Two-electron density-matrix bounds for NBr₂ with Br1–N–Br2 at 180°, (5e, 5o)

The model geometry is C2v, with these bond lengths in Å: each N–Br 1.85. Angle: Br1–N–Br2 113°. From there the angle Br1–N–Br2 is set to 180°. H is the Coulomb Hamiltonian of 5 electrons in the 5 natural orbitals of a ²B₁ CASSCF/cc-pVDZ solution, with 36 inner orbitals (14 a₁, 5 a₂, 5 b₁, 12 b₂) kept full. This finite model is defined by its integrals in double precision, and its lower bounds say nothing about the continuum.

Orbitals (C2v labels; main atomic weights):
1 (b₂): σ(N–Br); Br 4p 53%, N 2p 46%
2 (a₁): σ(N–Br); N 2p 51%, N 2s 24%
3 (b₁): N 2pπ
4 (a₁): σ*(N–Br); Br 4p 61%, N 2s 22%, non-valence 11%
5 (b₂): σ*(N–Br); N 2p 49%, Br 4p 44%

The determinant Φ with occupations |22100⟩ and unpaired spins up lies at −5199.0064 hartree. E is H's lowest doublet eigenvalue, in millihartree (mEh) from there, and −E will be called the correlation energy. How closely does each positivity condition bound E, and what does it forbid?

Energy bounds are rounded outwards (lower ones down, upper ones up). The gaps and percentages that follow come from the printed numbers, and are rounded down where marked ≥.

⟨H⟩ is linear in the one- and two-electron density matrices (the moments), so its minimum under conditions that every state obeys is a lower bound, here certified in interval arithmetic. The minimizing moments are called the optimum. With annihilators a, occupations n = a†a and their total N, ⟨B†B⟩ ≥ 0 for any linear combination B of monomials aa (D), a†a† (Q) or a†a (G). For aaa (T1) or a†aa (T2), the three-electron terms cancel in ⟨B†B + BB†⟩ ≥ 0. With S_z = S = 1/2, the sum rules are ⟨X(N↑ − 3)⟩ = ⟨X(N↓ − 2)⟩ = ⟨XS₊⟩ = 0 for X = 1 or a†a. They fix 3 ↑↑, 6 ↑↓ and 1 ↓↓ electron pairs, and 1, 6 and 3 hole pairs. The 153 distinct moments fill blocks of these sizes.
operators | A₁ | A₂ | B₁ | B₂
D, Q, ΔS_z = 0 | 9 | 4 | 4 | 8
D, Q, ΔS_z = ±1 | 2 | 2 | 2 | 4
G, ΔS_z = 0 | 18 | 8 | 8 | 16
G, ΔS_z = ±1 | 9 | 4 | 4 | 8
T1, ΔS_z = ±1/2 | 14 | 12 | 10 | 14
T1, ΔS_z = ±3/2 | 2 | 4 | 2 | 2
T2, ΔS_z = ±1/2 | 52 | 36 | 35 | 52
T2, ΔS_z = ±3/2 | 14 | 12 | 10 | 14

H couples Φ by V = 177 mEh to a function with occupations |11111⟩ that lies Δ = 1344 above it, so those two alone reach about Δ/2 − √(V² + Δ²/4) = −23. Full CI (19 ²B₁ functions) gives a state Ψ with the leading weights |22100⟩ 0.943, |11111⟩ 0.017, |21110⟩ 0.013, |20120⟩ 0.012, |02102⟩ 0.0058, |02120⟩ 0.0045 and occupations 1.959, 1.942, 1.000, 0.065, 0.035. Ψ proves E ≤ −59.1980 and is numerically exact, so a lower bound's gap to that is its own slack. Among cheaper upper bounds, CISD (14 functions) gives −57.35 and CISDT (18 functions) gives −58.04, with excitations counted by orbital occupations.

In the ladder, Pauli caps each spin orbital at one electron. An eigenvalue is the least value of a condition's mean square over B with coefficients of norm 1, and the last column has those below −10⁻⁵ of the next two conditions, at each optimum.
conditions | E ≥ | gap | gap over −E | seconds | eigenvalues
D | −882 | 822.802 | 1390% | 0.02 | Q −1.3, G −2.6
D+Pauli | −665 | 605.802 | 1023% | 0.02 | Q −0.86, G −2.1
DQ | −161.0 | 101.802 | 172% | 0.02 | G −0.34, T1 −0.15
DG | −64.14 | 4.942 | 8.3% | 0.03 | Q −0.022, T1 −0.020
DQG | −61.78 | 2.582 | 4.4% | 0.04 | T1 −0.0042, T2 −0.0064
DQG+T1 | −59.557 | 0.359 | 0.61% | 0.08 | T2 −0.00045
DQG+T2 | −59.2538 | 0.0558 | 0.094% | 0.2 | T1 −0.00002
DQG+T1+T2 | −59.2472 | 0.0492 | 0.083% | 0.3 | –

D alone lets orbital 2 [σ(N–Br)] hold 2.24 electrons, and Pauli closes 26% of the D gap.

The D+Pauli optimum violates Q, for example on orbitals 1, 2 [σ(N–Br)]. Take B₁ = a†₂↑a†₂↓ and B₂ = a†₁↑a†₁↓.
rounded mean of | Ψ | D+Pauli
B₁†B₁ = (1−n₂↑)(1−n₂↓) = 1 − n₂↑ − n₂↓ + n₂↑n₂↓ | 0.014 | 0.070
B₂†B₂ = (1−n₁↑)(1−n₁↓) = 1 − n₁↑ − n₁↓ + n₁↑n₁↓ | 0.011 | 0.047
B₁†B₂ = a₂↓a₂↑a†₁↑a†₁↓ = a†₁↑a†₁↓a₂↓a₂↑ | 0.010 | −0.898
In the last column the cross term's size exceeds the Cauchy–Schwarz limit √(0.070×0.047) = 0.057. For B = B₁ + B₂, ⟨B†B⟩ = 0.070 + 0.047 − 2×0.898 = −1.679, against 0.045 in Ψ. In all, Q closes 83% of the D+Pauli gap. Imposing this 2×2 block alone gives E ≥ −575, or 18% of the gain from Q. All of Q on these 2 orbitals gives E ≥ −573, or 18% of that gain.

The DQ optimum violates G, for example on orbitals 1, 2 [σ(N–Br)] and 4, 5 [σ*(N–Br)]. Take B₁ = a†₄↑a₂↑, B₂ = a†₅↑a₁↑ and B₃ = a†₁↓a₅↓.
rounded mean of | Ψ | DQ
B₁†B₁ = n₂↑(1−n₄↑) = n₂↑ − n₂↑n₄↑ | 0.961 | 0.934
B₂†B₂ = n₁↑(1−n₅↑) = n₁↑ − n₁↑n₅↑ | 0.975 | 0.932
B₃†B₃ = (1−n₁↓)n₅↓ = n₅↓ − n₁↓n₅↓ | 0.013 | 0.058
B₁†B₂ = a†₂↑a₄↑a†₅↑a₁↑ = −a†₂↑a†₅↑a₄↑a₁↑ | 0.015 | 0.002
B₁†B₃ = a†₂↑a₄↑a†₁↓a₅↓ = −a†₁↓a†₂↑a₅↓a₄↑ | −0.069 | −0.237
B₂†B₃ = a†₁↑a₅↑a†₁↓a₅↓ = a†₁↑a†₁↓a₅↓a₅↑ | −0.078 | −0.248
For B = B₁ + B₂ + 3B₃, the last column gives ⟨B†B⟩ = 0.934 + 0.932 + 9×0.058 + 2×0.002 − 6×0.237 − 6×0.248 = −0.518, against 1.201 in Ψ. In all, G closes 97% of the DQ gap. Imposing this 3×3 block alone gives E ≥ −147.6, or 14% of the gain from G. All of G on these 4 orbitals gives E ≥ −62.70, or 99.1% of that gain.

The DG optimum violates Q, for example on orbitals 2 [σ(N–Br)] and 4 [σ*(N–Br)]. Take B₁ = a†₄↑a†₄↓ and B₂ = a†₂↑a†₂↓.
rounded mean of | Ψ | DG
B₁†B₁ = (1−n₄↑)(1−n₄↓) = 1 − n₄↑ − n₄↓ + n₄↑n₄↓ | 0.953 | 0.955
B₂†B₂ = (1−n₂↑)(1−n₂↓) = 1 − n₂↑ − n₂↓ + n₂↑n₂↓ | 0.014 | 0.012
B₁†B₂ = a₄↓a₄↑a†₂↑a†₂↓ = a†₂↑a†₂↓a₄↓a₄↑ | −0.110 | −0.126
In the last column the cross term's size exceeds the Cauchy–Schwarz limit √(0.955×0.012) = 0.107. For B = B₁ + 6B₂, ⟨B†B⟩ = 0.955 + 36×0.012 − 12×0.126 = −0.125, against 0.137 in Ψ. In all, Q closes 48% of the DG gap. Imposing this 2×2 block alone gives E ≥ −64.00, or 5.9% of the gain from Q. All of Q on these 2 orbitals gives E ≥ −63.84, or 13% of that gain.

The DQG optimum violates T1, for example on orbitals 1 [σ(N–Br)] and 4, 5 [σ*(N–Br)]. Take B₁ = a₅↑a₄↑a₁↓ and B₂ = a₅↑a₄↓a₁↑ (braces are anticommutators).
rounded mean of | Ψ | DQG
{B₁†, B₁} = n₁↓n₄↑n₅↑ + (1−n₁↓)(1−n₄↑)(1−n₅↑) = 1 − n₁↓ − n₄↑ − n₅↑ + n₁↓n₄↑ + n₁↓n₅↑ + n₄↑n₅↑ | 0.0032 | 0.0013
{B₂†, B₂} = n₁↑n₄↓n₅↑ + (1−n₁↑)(1−n₄↓)(1−n₅↑) | 0.0031 | 0.0010
{B₁†, B₂} = [n₅↑ + (1−n₅↑)]a†₁↓a†₄↑a₄↓a₁↑ = a†₁↓a†₄↑a₄↓a₁↑ | 0.0028 | 0.0035
In the last column the cross term's size exceeds the Cauchy–Schwarz limit √(0.0013×0.0010) = 0.0011. For B = B₁ − B₂, ⟨B†B + BB†⟩ = 0.0013 + 0.0010 − 2×0.0035 = −0.0047, against 0.0007 in Ψ. In all, T1 closes 86% of the DQG gap. Imposing this 2×2 block alone gives E ≥ −61.64, or 6.3% of the gain from T1. All of T1 on these 3 orbitals gives E ≥ −61.54, or 11% of that gain.

The DQG optimum violates T2, for example on orbitals 3 [N 2pπ] and 4 [σ*(N–Br)]. For B = a†₄↓a₃↓a₃↑, {B†, B} = n₃↑n₃↓(1−n₄↓) + (1−n₃↑)(1−n₃↓)n₄↓ = n₄↓ + n₃↑n₃↓ − n₃↑n₄↓ − n₃↓n₄↓ has the rounded mean 0.0000 in Ψ, but −0.0016 in that optimum. In all, T2 closes 98% of the DQG gap. Imposing this inequality alone gives E ≥ −61.74, or 1.6% of the gain from T2. All of T2 on these 2 orbitals gives E ≥ −61.74, or 1.6% of that gain.

The DQG+T1 optimum violates T2, for example on orbitals 1, 2 [σ(N–Br)], 3 [N 2pπ] and 4, 5 [σ*(N–Br)]. Take B₁ = a†₃↑a₅↓a₃↓, B₂ = a†₄↑a₂↓a₁↓, B₃ = a†₄↑a₄↓a₁↓ and B₄ = a†₅↑a₅↓a₁↓, with {B₁†, B₂} = {B₁†, B₃} = 0.
rounded mean of | Ψ | DQG+T1
{B₁†, B₁} = (1−n₃↑)n₃↓n₅↓ + n₃↑(1−n₃↓)(1−n₅↓) = n₃↑ − n₃↑n₃↓ − n₃↑n₅↓ + n₃↓n₅↓ | 0.973906 | 0.973276
{B₂†, B₂} = n₁↓n₂↓(1−n₄↑) + (1−n₁↓)(1−n₂↓)n₄↑ | 0.944278 | 0.943020
{B₃†, B₃} = n₁↓(1−n₄↑)n₄↓ + (1−n₁↓)n₄↑(1−n₄↓) | 0.013426 | 0.013905
{B₄†, B₄} = n₁↓(1−n₅↑)n₅↓ + (1−n₁↓)n₅↑(1−n₅↓) | 0.004707 | 0.004612
{B₁†, B₄} = −[n₅↓ + (1−n₅↓)]a†₃↓a†₅↑a₃↑a₁↓ = −a†₃↓a†₅↑a₃↑a₁↓ | −0.040826 | −0.041275
{B₂†, B₃} = [n₁↓(1−n₄↑) − (1−n₁↓)n₄↑]a†₂↓a₄↓ = (n₁↓ − n₄↑)a†₂↓a₄↓ | 0.047516 | 0.048015
{B₂†, B₄} = [n₁↓ + (1−n₁↓)]a†₂↓a†₅↑a₅↓a₄↑ = a†₂↓a†₅↑a₅↓a₄↑ | −0.001181 | −0.001104
{B₃†, B₄} = [n₁↓ + (1−n₁↓)]a†₄↓a†₅↑a₅↓a₄↑ = a†₄↓a†₅↑a₅↓a₄↑ | −0.005748 | −0.005840
For B = 2B₁ − B₂ + 22B₃ + 43B₄, the last column gives ⟨B†B + BB†⟩ = 4×0.973276 + 0.943020 + 484×0.013905 + 1849×0.004612 − 172×0.041275 − 44×0.048015 + 86×0.001104 − 1892×0.005840 = −0.072564, against 0.154903 in Ψ. In all, T2 closes 86% of the DQG+T1 gap. Imposing this 4×4 block alone gives E ≥ −59.555, or 0.6% of the gain from T2.

The optima's moments, here and above, are uncertified. In this selection, n with no arrow counts both spins, and S is an orbital's spin.
rounded mean of | Ψ | DQG+T1+T2 | DQG+T1 | DQG | DQ
n₁ | 1.959 | 1.958 | 1.958 | 1.957 | 1.874
n₂ | 1.942 | 1.942 | 1.941 | 1.936 | 1.868
n₃ | 1.000 | 1.000 | 1.000 | 1.000 | 1.000
n₄ | 0.065 | 0.065 | 0.066 | 0.069 | 0.132
n₅ | 0.035 | 0.035 | 0.035 | 0.038 | 0.126
a†₄↑a†₄↓a₂↓a₂↑ | −0.110 | −0.110 | −0.111 | −0.120 | −0.236
a†₅↑a†₅↓a₁↓a₁↑ | −0.078 | −0.078 | −0.080 | −0.089 | −0.248
a†₄↑a†₄↓a₁↓a₁↑ | −0.066 | −0.065 | −0.064 | −0.069 | −0.041
S₄·S₅ | −0.009 | −0.009 | −0.009 | −0.006 | 0.001
S₁·S₂ | −0.009 | −0.009 | −0.009 | −0.006 | 0.001

So −59.2472 ≤ E ≤ −59.1980. CISD provably holds at least 57.35/61.78 ≥ 92.8% of the correlation energy by DQG, and 57.35/59.2472 ≥ 96.7% by DQG+T1+T2.